Anticommuting sets for the Majorana–Hubbard model on a graph of eight sites and ten bonds

The γᵢ are Hermitian, with γᵢγⱼ + γⱼγᵢ = 2δᵢⱼ, and act on 16 states, of both fermion parities. A string is a Hermitian product such as iγ₁γ₂, and squares to 1. Enclose the lowest eigenvalue E₀ of
  (a) H = 2iγ₁γ₂ + 2iγ₁γ₃ + 2iγ₂γ₄ + iγ₂γ₅ + 2iγ₃γ₆ + iγ₃γ₇ + 2iγ₄γ₇ + 2iγ₅γ₆ + 2iγ₅γ₈ + 2iγ₇γ₈ + 2γ₃γ₆γ₇γ₈
  (b) H = iγ₁γ₂ + iγ₁γ₃ + iγ₂γ₄ + iγ₂γ₅ + iγ₃γ₆ + iγ₃γ₇ + iγ₄γ₇ + iγ₅γ₆ + iγ₅γ₈ + iγ₇γ₈ + 2γ₁γ₂γ₄γ₇ + 2γ₂γ₄γ₅γ₈ + 2γ₂γ₅γ₇γ₈

Bounds are rounded outwards (lower ones down, upper ones up). Percentages come from the rounded numbers as printed.

(a) Giving each term its own lowest eigenvalue, E₀ ≥ −20. These terms anticommute:
  iγ₁γ₂ with iγ₁γ₃, iγ₂γ₄, iγ₂γ₅
  iγ₁γ₃ with iγ₃γ₆, iγ₃γ₇, γ₃γ₆γ₇γ₈
  iγ₂γ₄ with iγ₂γ₅, iγ₄γ₇
  iγ₂γ₅ with iγ₅γ₆, iγ₅γ₈
  iγ₃γ₆ with iγ₃γ₇, iγ₅γ₆
  iγ₃γ₇ with iγ₄γ₇, iγ₇γ₈
  iγ₄γ₇ with iγ₇γ₈, γ₃γ₆γ₇γ₈
  iγ₅γ₆ with iγ₅γ₈, γ₃γ₆γ₇γ₈
  iγ₅γ₈ with iγ₇γ₈, γ₃γ₆γ₇γ₈
A sum Σ aP of mutually anticommuting strings squares to Σ a², so it is at least −√(Σ a²). Splitting the terms into such groups,
  2iγ₁γ₂ + 2iγ₂γ₄ + iγ₂γ₅ ≥ −√(4 + 4 + 1) = −3
  2iγ₁γ₃ + 2iγ₃γ₆ ≥ −√(4 + 4) = −2√2
  2iγ₅γ₆ + 2iγ₅γ₈ + 2γ₃γ₆γ₇γ₈ ≥ −√(4 + 4 + 4) = −2√3
  iγ₃γ₇ + 2iγ₄γ₇ + 2iγ₇γ₈ ≥ −√(1 + 4 + 4) = −3
and E₀ ≥ −6 − 2√2 − 2√3 ≥ −12.2926.

Putting a = ⟨P⟩ gives Σ⟨P⟩² ≤ 1 on any such set. These inequalities can be added with weights, even where the sets overlap. The weighted sets
  4 × {iγ₁γ₂, iγ₂γ₄, iγ₂γ₅}
  4 × {iγ₁γ₃, iγ₃γ₆, iγ₃γ₇}
  4 × {iγ₃γ₇, iγ₄γ₇, iγ₇γ₈}
  5 × {iγ₅γ₆, iγ₅γ₈, γ₃γ₆γ₇γ₈}
add up to 4⟨iγ₁γ₂⟩² + 4⟨iγ₁γ₃⟩² + 4⟨iγ₂γ₄⟩² + 4⟨iγ₂γ₅⟩² + 4⟨iγ₃γ₆⟩² + 8⟨iγ₃γ₇⟩² + 4⟨iγ₄γ₇⟩² + 5⟨iγ₅γ₆⟩² + 5⟨iγ₅γ₈⟩² + 4⟨iγ₇γ₈⟩² + 5⟨γ₃γ₆γ₇γ₈⟩² ≤ 17. By Cauchy–Schwarz, with each squared coupling divided by its coefficient in that sum,
  ⟨H⟩² ≤ 17·(4/4 + 4/4 + 4/4 + 1/4 + 4/4 + 1/8 + 4/4 + 4/5 + 4/5 + 4/4 + 4/5) = 5967/40,
so E₀ ≥ −12.2138.

For an upper bound, start from the state with iγ₁γ₂ = iγ₃γ₆ = iγ₄γ₇ = iγ₅γ₈ = −1. With c = cos θ and s = sin θ, U = exp(iθG/2) has U†PU = cP + i·sPG if P anticommutes with G. Apply U in turn for
  G = iγ₅γ₇, c₁ = 21/29, s₁ = 20/29
  G = iγ₁γ₄, c₂ = 15/17, s₂ = −8/17
  G = iγ₃γ₅, c₃ = 15/17, s₃ = 8/17
  G = iγ₂γ₃, c₄ = 24/25, s₄ = 7/25
Only products of the fixed strings have nonzero means in the starting state, so ⟨iγ₁γ₂⟩ = −c₂c₄ − s₁s₂s₃s₄ = −33704/41905, ⟨iγ₁γ₃⟩ = s₁s₂s₃c₄ − c₂s₄ = −16497/41905, ⟨iγ₂γ₄⟩ = s₂c₄ − s₁c₂s₃s₄ = −111456/209525, ⟨iγ₂γ₅⟩ = ⟨iγ₃γ₇⟩ = 0, ⟨iγ₃γ₆⟩ = −c₃c₄ = −72/85, ⟨iγ₄γ₇⟩ = −c₁c₂ = −315/493, ⟨iγ₅γ₆⟩ = −s₃ = −8/17, ⟨iγ₅γ₈⟩ = −c₁c₃ = −315/493, ⟨iγ₇γ₈⟩ = −s₁ = −20/29, ⟨γ₃γ₆γ₇γ₈⟩ = −s₁c₃c₄ = −288/493. This gives ⟨H⟩ = 2·(−33704/41905) + 2·(−16497/41905) + 2·(−111456/209525) + 2·(−72/85) + 2·(−315/493) + 2·(−8/17) + 2·(−315/493) + 2·(−20/29) + 2·(−288/493) ≤ −11.1985.

Hence −12.2138 ≤ E₀ ≤ −11.1985, a gap of 9.1% of the trial energy's depth below the spectrum's mean (at 0). Numerically (uncertified) E₀ ≈ −11.6368, so the lower bound has 57% of the slack. In the numerical ground state the sets have Σ⟨P⟩² ≈ 0.90, 0.92, 0.92, 0.95. Equality in the bound would need, among other things, ⟨iγ₁γ₃⟩ ≈ −0.70, ⟨iγ₄γ₇⟩ ≈ −0.70 and ⟨iγ₂γ₅⟩ ≈ −0.35, where that state has −0.53, −0.53 and −0.22.

(b) Term by term, E₀ ≥ −16. These terms anticommute:
  iγ₁γ₂ with iγ₁γ₃, iγ₂γ₄, iγ₂γ₅, γ₂γ₄γ₅γ₈, γ₂γ₅γ₇γ₈
  iγ₁γ₃ with iγ₃γ₆, iγ₃γ₇, γ₁γ₂γ₄γ₇
  iγ₂γ₄ with iγ₂γ₅, iγ₄γ₇, γ₂γ₅γ₇γ₈
  iγ₂γ₅ with iγ₅γ₆, iγ₅γ₈, γ₁γ₂γ₄γ₇
  iγ₃γ₆ with iγ₃γ₇, iγ₅γ₆
  iγ₃γ₇ with iγ₄γ₇, iγ₇γ₈, γ₁γ₂γ₄γ₇, γ₂γ₅γ₇γ₈
  iγ₄γ₇ with iγ₇γ₈, γ₂γ₄γ₅γ₈, γ₂γ₅γ₇γ₈
  iγ₅γ₆ with iγ₅γ₈, γ₂γ₄γ₅γ₈, γ₂γ₅γ₇γ₈
  iγ₅γ₈ with iγ₇γ₈
  iγ₇γ₈ with γ₁γ₂γ₄γ₇, γ₂γ₄γ₅γ₈
  γ₂γ₄γ₅γ₈ with γ₂γ₅γ₇γ₈
Grouping the terms,
  iγ₁γ₂ + iγ₂γ₄ ≥ −√(1 + 1) = −√2
  iγ₁γ₃ + iγ₃γ₆ ≥ −√(1 + 1) = −√2
  iγ₂γ₅ + iγ₅γ₆ + iγ₅γ₈ ≥ −√(1 + 1 + 1) = −√3
  iγ₃γ₇ + 2γ₁γ₂γ₄γ₇ + iγ₇γ₈ ≥ −√(1 + 4 + 1) = −√6
  iγ₄γ₇ + 2γ₂γ₄γ₅γ₈ + 2γ₂γ₅γ₇γ₈ ≥ −√(1 + 4 + 4) = −3
and E₀ ≥ −3 − 2√2 − √3 − √6 ≥ −10.0100.

The weighted sets
  1 × {iγ₁γ₂, iγ₂γ₄, iγ₂γ₅}
  3 × {iγ₁γ₃, iγ₃γ₆, iγ₃γ₇}
  2 × {iγ₁γ₃, iγ₃γ₇, γ₁γ₂γ₄γ₇}
  4 × {iγ₂γ₅, iγ₅γ₆, iγ₅γ₈}
  5 × {iγ₃γ₇, iγ₇γ₈, γ₁γ₂γ₄γ₇}
  4 × {iγ₁γ₂, γ₂γ₄γ₅γ₈, γ₂γ₅γ₇γ₈}
  3 × {iγ₂γ₄, iγ₄γ₇, γ₂γ₅γ₇γ₈}
  1 × {iγ₅γ₆, γ₂γ₄γ₅γ₈, γ₂γ₅γ₇γ₈}
  2 × {iγ₄γ₇, γ₂γ₄γ₅γ₈, γ₂γ₅γ₇γ₈}
add up to 5⟨iγ₁γ₂⟩² + 5⟨iγ₁γ₃⟩² + 4⟨iγ₂γ₄⟩² + 5⟨iγ₂γ₅⟩² + 3⟨iγ₃γ₆⟩² + 10⟨iγ₃γ₇⟩² + 5⟨iγ₄γ₇⟩² + 5⟨iγ₅γ₆⟩² + 4⟨iγ₅γ₈⟩² + 5⟨iγ₇γ₈⟩² + 7⟨γ₁γ₂γ₄γ₇⟩² + 7⟨γ₂γ₄γ₅γ₈⟩² + 10⟨γ₂γ₅γ₇γ₈⟩² ≤ 25. By Cauchy–Schwarz,
  ⟨H⟩² ≤ 25·(1/5 + 1/5 + 1/4 + 1/5 + 1/3 + 1/10 + 1/5 + 1/5 + 1/4 + 1/5 + 4/7 + 4/7 + 4/10) = 1930/21,
so E₀ ≥ −9.5867.

For an upper bound, start from the state with iγ₁γ₄ = iγ₃γ₆ = iγ₅γ₈ = −1, iγ₂γ₇ = 1. Apply U in turn for
  G = iγ₄γ₇, c₁ = 3/5, s₁ = 4/5
  G = γ₁γ₅γ₇γ₈, c₂ = 21/29, s₂ = 20/29
  G = iγ₂γ₈, c₃ = 24/25, s₃ = 7/25
  G = iγ₁γ₆, c₄ = 24/25, s₄ = 7/25
Then ⟨iγ₁γ₂⟩ = −c₁s₂c₃c₄ = −6912/18125, ⟨iγ₁γ₃⟩ = −s₄ = −7/25, ⟨iγ₂γ₄⟩ = −s₁c₃ = −96/125, ⟨iγ₂γ₅⟩ = −s₃ = −7/25, ⟨iγ₃γ₆⟩ = −c₄ = −24/25, ⟨iγ₃γ₇⟩ = ⟨iγ₅γ₆⟩ = 0, ⟨iγ₄γ₇⟩ = −c₁s₂ = −12/29, ⟨iγ₅γ₈⟩ = −c₃ = −24/25, ⟨iγ₇γ₈⟩ = −c₁c₂s₃ = −441/3625, ⟨γ₁γ₂γ₄γ₇⟩ = −c₃c₄ = −576/625, ⟨γ₂γ₄γ₅γ₈⟩ = −s₁ = −4/5, ⟨γ₂γ₅γ₇γ₈⟩ = −c₁c₂ = −63/145. This gives ⟨H⟩ = −6912/18125 − 7/25 − 96/125 − 7/25 − 24/25 − 12/29 − 24/25 − 441/3625 + 2·(−576/625) + 2·(−4/5) + 2·(−63/145) ≤ −8.4769.

Hence −9.5867 ≤ E₀ ≤ −8.4769, a gap of 13% of the trial energy's depth below the spectrum's mean (at 0). Numerically E₀ ≈ −8.9531, so the lower bound has 57% of the slack. In the ground state the sets have Σ⟨P⟩² ≈ 0.81, 0.94, 0.88, 0.96, 0.88, 0.90, 0.95, 0.79, 0.89. Equality in the bound would need, among other things, ⟨iγ₅γ₆⟩ ≈ −0.52, ⟨γ₂γ₄γ₅γ₈⟩ ≈ −0.75 and ⟨iγ₂γ₅⟩ ≈ −0.52, where that state has −0.28, −0.66 and −0.37.